Casimir bounds for Mn₁₆ as a ring of 16 with third-neighbour bonds

All 16 sites are Mn²⁺ (s = 5/2). H = Σ J Sᵢ·Sⱼ over 32 bonds (model values, cm⁻¹):
J = 4 on 1–4, 1–14, 2–5, 2–15, 3–6, 3–16, 4–7, 5–8, 6–9, 7–10, 8–11, 9–12, 10–13, 11–14, 12–15, 13–16
J = 1 on 1–2, 1–16, 2–3, 3–4, 4–5, 5–6, 6–7, 7–8, 8–9, 9–10, 10–11, 11–12, 12–13, 13–14, 14–15, 15–16
Bound E₀, the lowest of its 2.8×10¹² energies, by splitting H into solvable pieces.

Bounds, including those in the coupled state's steps, are rounded outwards (lower ones down, upper ones up). Gaps, the slack and its shares come from the printed numbers.

If H is a sum of pieces, E₀ is at least the sum of their lowest eigenvalues. S(A) sums the spins on the sites A, so S(A)² = Σ s(s+1) + 2Σ Sᵢ·Sⱼ. Two such spins of sizes a and b, coupled to c (written a ⊗ b → c), have S(A)·S(B) = [c(c+1) − a(a+1) − b(b+1)]/2. Images are under the 32 symmetries generated by (2 16)(3 15)(4 14)(5 13)(6 12)(7 11)(8 10) and (1 2 3 4 5 6 7 8 9 10 11 12 13 14 15 16).

Minimizing each bond, E₀ ≥ −16×(5/2)×(5/2 + 1) − 16×4×(5/2)×(5/2 + 1) = −700. That would need S₁·S(2,4,14,16) = −4×8.75 = −35, below its minimum −27.5.

A star is a site with some of its neighbours. A linear program shares the couplings among stars:
  0.5 S₁·S(2,4,14) ≥ −0.5×(5/2)×(15/2 + 1) = −10.625 [32 images]
  S₁·S(4,14) ≥ −(5/2)×(5 + 1) = −15 [16 images]
Pairs in several pieces get their full J: 2×0.5 = 1 on 1–2; 2×1 + 4×0.5 = 4 on 1–4 (and pairs equivalent by symmetry). So E₀ ≥ −32×10.625 − 16×15 = −580. Bicliques such as S(1,3)·S(2,4,16) gain nothing.

Any state's mean energy bounds E₀ from above. A collinear state with 2, 4, 6, 8, 10, 12, 14, 16 down satisfies every bond and gives −16×25 − 16×6.25 = −500. In a coupled state Sᵢ acts as gᵢS(A) (projection theorem), with g = 1 at first. Joining A to B adds the energy K times the product S(A)·S(B), where K = Σ J gᵢgⱼ over the bonds between them:
  Align S(1,3,11,13,15) to 25/2: g = 1/5.
  Align S(4,6,8,10,12) to 25/2: g = 1/5.
  Align S(7,9) to 5: g = 1/2.
  Align S(14,16) to 5: g = 1/2.
  S(4,6,8,10,12) with S(7,9), 25/2 ⊗ 5 → 15/2: product (63.75 − 168.75 − 30)/2 = −67.5, K = 4×4×(1/5)×(1/2) + 4×1×(1/5)×(1/2) = 2, energy −135; g scales by (168.75 − 67.5)/63.75 = 27/17 and −10/17.
  S₂ with S(4,6…10,12), 5/2 ⊗ 15/2 → 10: product (110 − 8.75 − 63.75)/2 = 18.75, K = 0, energy 0; g scales by (8.75 + 18.75)/110 = 1/4 and 3/4.
  S(2,4,6…10,12) with S₅, 10 ⊗ 5/2 → 15/2: product (63.75 − 110 − 8.75)/2 = −27.5, K = 4×(1/4) + 2×1×(81/340) + 4×(81/340) = 413/170, energy −4543/68; g scales by (110 − 27.5)/63.75 = 22/17 and −5/17.
  S(2,4…10,12) with S(14,16), 15/2 ⊗ 5 → 25/2: product (168.75 − 63.75 − 30)/2 = 37.5, K = 0, energy 0; g scales by (63.75 + 37.5)/168.75 = 3/5 and 2/5.
  S(1,3,11,13,15) with S(2,4…10,12,14,16), 25/2 ⊗ 25/2 → 0: product (0 − 168.75 − 168.75)/2 = −168.75, K = 2×1×(33/170)×(1/5) + 5×4×(2673/14450)×(1/5) + 4×4×(1/5)×(1/5) + 4×1×(1/5)×(1/5) + 4×1×(2673/14450)×(1/5) + 4×(33/170)×(1/5) > 1.920858, energy < −324.144.
So E₀ ≤ −135 − 4543/68 − 324.144 < −525.95, with S = 0.

method | certified E₀ | relative gap to −550.05
32 bonds | ≥ −700.00 | 27%
+ 176 stars | ≥ −580.00 | 5.4%
+ 48 bicliques | ≥ −580.00 | 5.4%
+ mixtures of S(A)², S(B)², S(A)·S(B) on pairs, ≤ 6 connected sites, stars or bicliques (0.1 s) | ≥ −580.00 | 5.4%
SDP, ⟨O†O⟩ ≥ 0 for O linear in the spins (8 moments, <0.1 s) | ≥ −700.01 | 27%
SDP, O quadratic (284 moments, 0.5 s) | ≥ −550.96 | 0.17%
collinear | ≤ −500.00 | 9.1%
coupled | ≤ −525.95 | 4.4%
matrix-product state (80 multiplets kept, S = 0, 9 s) | ≤ −550.05 | 0

Uncertified ⟨Sᵢ·Sⱼ⟩, averaged over images, in the matrix-product state (coupled state in brackets): −6.05 (−6.57) on 1–2, −7.08 (−6.57) on 1–4. The last split's slack, −550.05 + 580 = 29.95, divides among its pieces by how far their means in that state (from unrounded correlations) exceed their minima:
piece | mean | minimum | share with images
0.5 S₁·S(2,4,14) | −10.107 | −10.625 | 55%
S₁·S(4,14) | −14.164 | −15 | 45%